The hyperfine ground state of an organic radical with 14 nuclei

A spin 1/2, S₁, has H = Σ A S₁·I (model values, MHz) with 2 × ¹⁴N (I = 1, A = 24), 6 × ²H (I = 1, A = 2) and 6 × ¹⁹F (I = 1/2, A = −6). Bound the lowest energy E₀.

Bounds are rounded outwards (lower ones down, upper ones up), term by term in the sums for δ. Errors come from the printed bounds.

E₀ is at least the sum of the minima of H's parts, and for spins a ≤ b a dot product lies between −a(b+1) and ab. Nucleus by nucleus, E₀ ≥ −2×24×(1/2)×(1 + 1) − 6×2×(1/2)×(1 + 1) − 6×6×(1/2)×(1/2) = −69.

Call the groups' total spins S₂ to S₄. A star of bonds has no sign problem, so by Perron–Frobenius the ground state has each at its largest size, K = 2×1 = 2 for S₂, 6×1 = 6 for S₃ and 6×1/2 = 3 for S₄. Lieb–Mattis gives its total spin, S = |2 + 6 − 3 − 1/2| = 9/2. The collinear state gives E₀ ≤ −(1/2)×(24×2 + 2×6 + 6×3) = −39, and group by group E₀ ≥ −24×(1/2)×(2 + 1) − 2×(1/2)×(6 + 1) − 6×(1/2)×3 = −52.

Slice the couplings into nested layers, each with one coupling to a sum of spins S(…):
  22 S₁·S₂ ≥ −22×(1/2)×(2 + 1) = −33
  2 S₁·S(2,3) ≥ −2×(1/2)×(8 + 1) = −9
  −6 S₁·S₄ ≥ −6×(1/2)×3 = −9
So E₀ ≥ −51.

The negative couplings give at least −9, and the positive ones can be treated better. For spin 1/2 and A > 0 the ground state has every group up and the central spin down, mixed with single flip-flops. Its energy is −ΣAK/2 − δ, where the secular equation reads δ = Σ A²K/(2ΣAK + 2δ − A). Here 2ΣAK = 120 and A²K = 24²×2 = 1152, 2²×6 = 24. The right side falls with δ, so upper and lower bounds alternate, starting from half the largest A:
  δ ≤ 12 gives δ ≥ 1152/120 + 24/142 ≥ 9.6 + 0.169 = 9.769
  δ ≥ 9.769 gives δ ≤ 1152/115.538 + 24/137.538 ≤ 9.98 + 0.18 = 10.16
  δ ≤ 10.16 gives δ ≥ 1152/116.32 + 24/138.32 ≥ 9.903 + 0.173 = 10.076
  δ ≥ 10.076 gives δ ≤ 1152/116.152 + 24/138.152 ≤ 9.919 + 0.174 = 10.093
So E₀ ≥ −9 − (120/4 + 10.093) = −49.093.

From above, couple spins of sizes a and b to c (a ⊗ b → c), step by step. In a coupled state Sᵢ acts as gᵢS(X) (projection theorem), with g = 1 at first. Joining X to Y adds the energy G times the product S(X)·S(Y), where G = Σ A gᵢgⱼ over the bonds between them:
  S₁ with S₂, 1/2 ⊗ 2 → 3/2: product (3.75 − 0.75 − 6)/2 = −1.5, G = 24, energy −36; g scales by (0.75 − 1.5)/3.75 = −1/5 and 6/5.
  S(1,2) with S₄, 3/2 ⊗ 3 → 3/2: product (3.75 − 3.75 − 12)/2 = −6, G = −6×(−1/5) = 1.2, energy −7.2; g scales by (3.75 − 6)/3.75 = −3/5 and 8/5.
  S(1,2,4) with S₃, 3/2 ⊗ 6 → 9/2: product (24.75 − 3.75 − 42)/2 = −10.5, G = 2×(3/25) = 0.24, energy −2.52.
So E₀ ≤ −36 − 7.2 − 2.52 = −45.72, with S = 9/2.

Diagonalizing 54 states certifies −47.979 ≤ E₀ ≤ −47.978 MHz. Measured from the upper end, and relative to the 8.978 that it gains below the collinear state, the errors are 234% for nuclei, 45% for groups, 34% for layers, 12% for δ and 25% for the coupled state. At total Sᶻ = 9/2, ⟨Sᶻ⟩ ≈ −0.324 for S₁, 1.525 for S₂, 5.669 for S₃ and −2.370 for S₄.